Local energies for hard-core bosons on a graph of six sites and ten bonds

The bonds ⟨ij⟩ are 1–2, 1–3, 1–4, 2–4, 2–5, 3–4, 3–5, 3–6, 4–6, 5–6. N bosons, at most one to a site, have H = Σ [V nᵢnⱼ − t(bᵢ†bⱼ + bⱼ†bᵢ)]. Enclose the lowest eigenvalue E₀ for
  (a) N = 2; t = 1 on 3–4 and 2 elsewhere; V = 6 on 2–4, 3–5, 1 on 1–2, 2–5, 5–6 and 3 elsewhere
  (b) N = 2; t = 3; V = 2
  (c) N = 2; t = 1; V = 4

Bounds are rounded outwards (lower ones down, upper ones up). Percentages come from the rounded numbers as printed.

(a) No off-diagonal element is positive, so by Perron–Frobenius some ground state is nonnegative and has every symmetry. Up to the site permutation (1 6)(2 5)(3 4), the amplitudes (with their weights) are ψ₁ on 110000 (2), ψ₂ on 101000 (2), ψ₃ on 100100 (2), ψ₄ on 100010 (2), ψ₅ on 100001 (1), ψ₆ on 011000 (2), ψ₇ on 010100 (2), ψ₈ on 010010 (1), ψ₉ on 001100 (1). The weight w counts the configurations that share an amplitude. H is symmetric for the squared norm Σ wψ², and ⟨H⟩ = Σ wψ(Hψ)/Σ wψ². On the amplitudes, H acts as
  (Hψ)₁ = ψ₁ − 2ψ₃ − 2ψ₄ − 2ψ₆ − 2ψ₇
  (Hψ)₂ = 3ψ₂ − ψ₃ − 2ψ₄ − 2ψ₅ − 2ψ₆ − 2ψ₉
  (Hψ)₃ = −2ψ₁ − ψ₂ + 3ψ₃ − 2ψ₅ − 2ψ₇ − 2ψ₉
  (Hψ)₄ = −2ψ₁ − 2ψ₂ − 2ψ₅ − 2ψ₆ − 2ψ₇ − 2ψ₈
  (Hψ)₅ = −4ψ₂ − 4ψ₃ − 4ψ₄
  (Hψ)₆ = −2ψ₁ − 2ψ₂ − 2ψ₄ − 3ψ₇ − 2ψ₈ − 2ψ₉
  (Hψ)₇ = −2ψ₁ − 2ψ₃ − 2ψ₄ − 3ψ₆ + 6ψ₇
  (Hψ)₈ = −4ψ₄ − 4ψ₆ + ψ₈
  (Hψ)₉ = −4ψ₂ − 4ψ₃ − 4ψ₆ + 3ψ₉
The row sums are −7, −6, −6, −12, −12, −13, −3, −7, −9, so E₀ ≥ −13 (Gershgorin).

For any positive ψ, the lowest level is a weighted average of the entry-by-entry ratios Hψ/ψ, as the overlap of ψ with that nonnegative ground state shows. So the least ratio is a lower bound (Barta), while ⟨H⟩ is an upper bound. ψ = (4, 4, 4, 6, 6, 6, 3, 5, 5) gives Hψ = (−34, −38, −28, −56, −56, −57, −28, −43, −41), with ratios of about −8.5, −9.5, −7, −9.33, −9.33, −9.5, −9.33, −8.6, −8.2. The least gives E₀ ≥ −19/2 = −9.5, and ⟨H⟩ = (−272 − 304 − 224 − 672 − 336 − 684 − 168 − 215 − 205)/(32 + 32 + 32 + 72 + 36 + 72 + 18 + 25 + 25) = −385/43 ≤ −8.9534.

ψ = (12, 14, 11, 20, 20, 20, 10, 16, 15) gives Hψ = (−110, −119, −95, −184, −180, −184, −86, −144, −135), with ratios of about −9.17, −8.5, −8.64, −9.2, −9, −9.2, −8.6, −9, −9. The least gives E₀ ≥ −46/5 = −9.2, and ⟨H⟩ = (−2640 − 3332 − 2090 − 7360 − 3600 − 7360 − 1720 − 2304 − 2025)/(288 + 392 + 242 + 800 + 400 + 800 + 200 + 256 + 225) ≤ −9.0011.

Hence −9.2 ≤ E₀ ≤ −9.0011, a gap of 2.2% of the trial energy's depth below the best unsymmetrized configuration (at 0). Numerically (uncertified) E₀ ≈ −9.0068, so the lower bound has 97% of the slack.

(b) Now
  (Hψ)₁ = 2ψ₁ − 3ψ₃ − 3ψ₄ − 3ψ₆ − 3ψ₇
  (Hψ)₂ = 2ψ₂ − 3ψ₃ − 3ψ₄ − 3ψ₅ − 3ψ₆ − 3ψ₉
  (Hψ)₃ = −3ψ₁ − 3ψ₂ + 2ψ₃ − 3ψ₅ − 3ψ₇ − 3ψ₉
  (Hψ)₄ = −3ψ₁ − 3ψ₂ − 3ψ₅ − 3ψ₆ − 3ψ₇ − 3ψ₈
  (Hψ)₅ = −6ψ₂ − 6ψ₃ − 6ψ₄
  (Hψ)₆ = −3ψ₁ − 3ψ₂ − 3ψ₄ − 6ψ₇ − 3ψ₈ − 3ψ₉
  (Hψ)₇ = −3ψ₁ − 3ψ₃ − 3ψ₄ − 6ψ₆ + 2ψ₇
  (Hψ)₈ = −6ψ₄ − 6ψ₆ + 2ψ₈
  (Hψ)₉ = −6ψ₂ − 6ψ₃ − 6ψ₆ + 2ψ₉
The row sums are −10, −13, −13, −18, −18, −21, −13, −10, −16, so E₀ ≥ −21.

ψ = (4, 4, 4, 5, 5, 6, 4, 4, 5) gives Hψ = (−49, −67, −58, −81, −78, −90, −67, −58, −74), with ratios −12.25, −16.75, −14.5, −16.2, −15.6, −15, −16.75, −14.5, −14.8. The least gives E₀ ≥ −67/4 = −16.75, and ⟨H⟩ = (−392 − 536 − 464 − 810 − 390 − 1080 − 536 − 232 − 370)/(32 + 32 + 32 + 50 + 25 + 72 + 32 + 16 + 25) = −2405/158 ≤ −15.2215.

ψ = (10, 13, 11, 15, 15, 17, 12, 11, 14) gives Hψ = (−145, −190, −170, −234, −234, −261, −186, −170, −218), with ratios of about −14.5, −14.62, −15.45, −15.6, −15.6, −15.35, −15.5, −15.45, −15.57. The least gives E₀ ≥ −78/5 = −15.6, and ⟨H⟩ = (−2900 − 4940 − 3740 − 7020 − 3510 − 8874 − 4464 − 1870 − 3052)/(200 + 338 + 242 + 450 + 225 + 578 + 288 + 121 + 196) ≤ −15.3032.

Hence −15.6 ≤ E₀ ≤ −15.3032, a gap of 1.9% of the trial energy's depth below the best unsymmetrized configuration (at 0). Numerically E₀ ≈ −15.3102, so the lower bound has 98% of the slack.

(c) Now
  (Hψ)₁ = 4ψ₁ − ψ₃ − ψ₄ − ψ₆ − ψ₇
  (Hψ)₂ = 4ψ₂ − ψ₃ − ψ₄ − ψ₅ − ψ₆ − ψ₉
  (Hψ)₃ = −ψ₁ − ψ₂ + 4ψ₃ − ψ₅ − ψ₇ − ψ₉
  (Hψ)₄ = −ψ₁ − ψ₂ − ψ₅ − ψ₆ − ψ₇ − ψ₈
  (Hψ)₅ = −2ψ₂ − 2ψ₃ − 2ψ₄
  (Hψ)₆ = −ψ₁ − ψ₂ − ψ₄ − 2ψ₇ − ψ₈ − ψ₉
  (Hψ)₇ = −ψ₁ − ψ₃ − ψ₄ − 2ψ₆ + 4ψ₇
  (Hψ)₈ = −2ψ₄ − 2ψ₆ + 4ψ₈
  (Hψ)₉ = −2ψ₂ − 2ψ₃ − 2ψ₆ + 4ψ₉
The row sums are 0, −1, −1, −6, −6, −7, −1, 0, −2, so E₀ ≥ −7.

ψ = (1, 1, 1, 2, 2, 2, 1, 1, 1) gives Hψ = (−2, −4, −2, −8, −8, −8, −4, −4, −4), with ratios −2, −4, −2, −4, −4, −4, −4, −4, −4. The least gives E₀ ≥ −4, and ⟨H⟩ = (−4 − 8 − 4 − 32 − 16 − 32 − 8 − 4 − 4)/(2 + 2 + 2 + 8 + 4 + 8 + 2 + 1 + 1) = −56/15 ≤ −3.7333.

ψ = (7, 10, 7, 19, 19, 19, 9, 10, 10) gives Hψ = (−26, −34, −27, −74, −72, −74, −35, −36, −32), with ratios of about −3.71, −3.4, −3.86, −3.89, −3.79, −3.89, −3.89, −3.6, −3.2. The least gives E₀ ≥ −74/19 ≥ −3.8948, and ⟨H⟩ = (−364 − 680 − 378 − 2812 − 1368 − 2812 − 630 − 360 − 320)/(98 + 200 + 98 + 722 + 361 + 722 + 162 + 100 + 100) = −884/233 ≤ −3.7939.

Hence −3.8948 ≤ E₀ ≤ −3.7939, a gap of 2.7% of the trial energy's depth below the best unsymmetrized configuration (at 0). Numerically E₀ ≈ −3.7990, so the lower bound has 95% of the slack.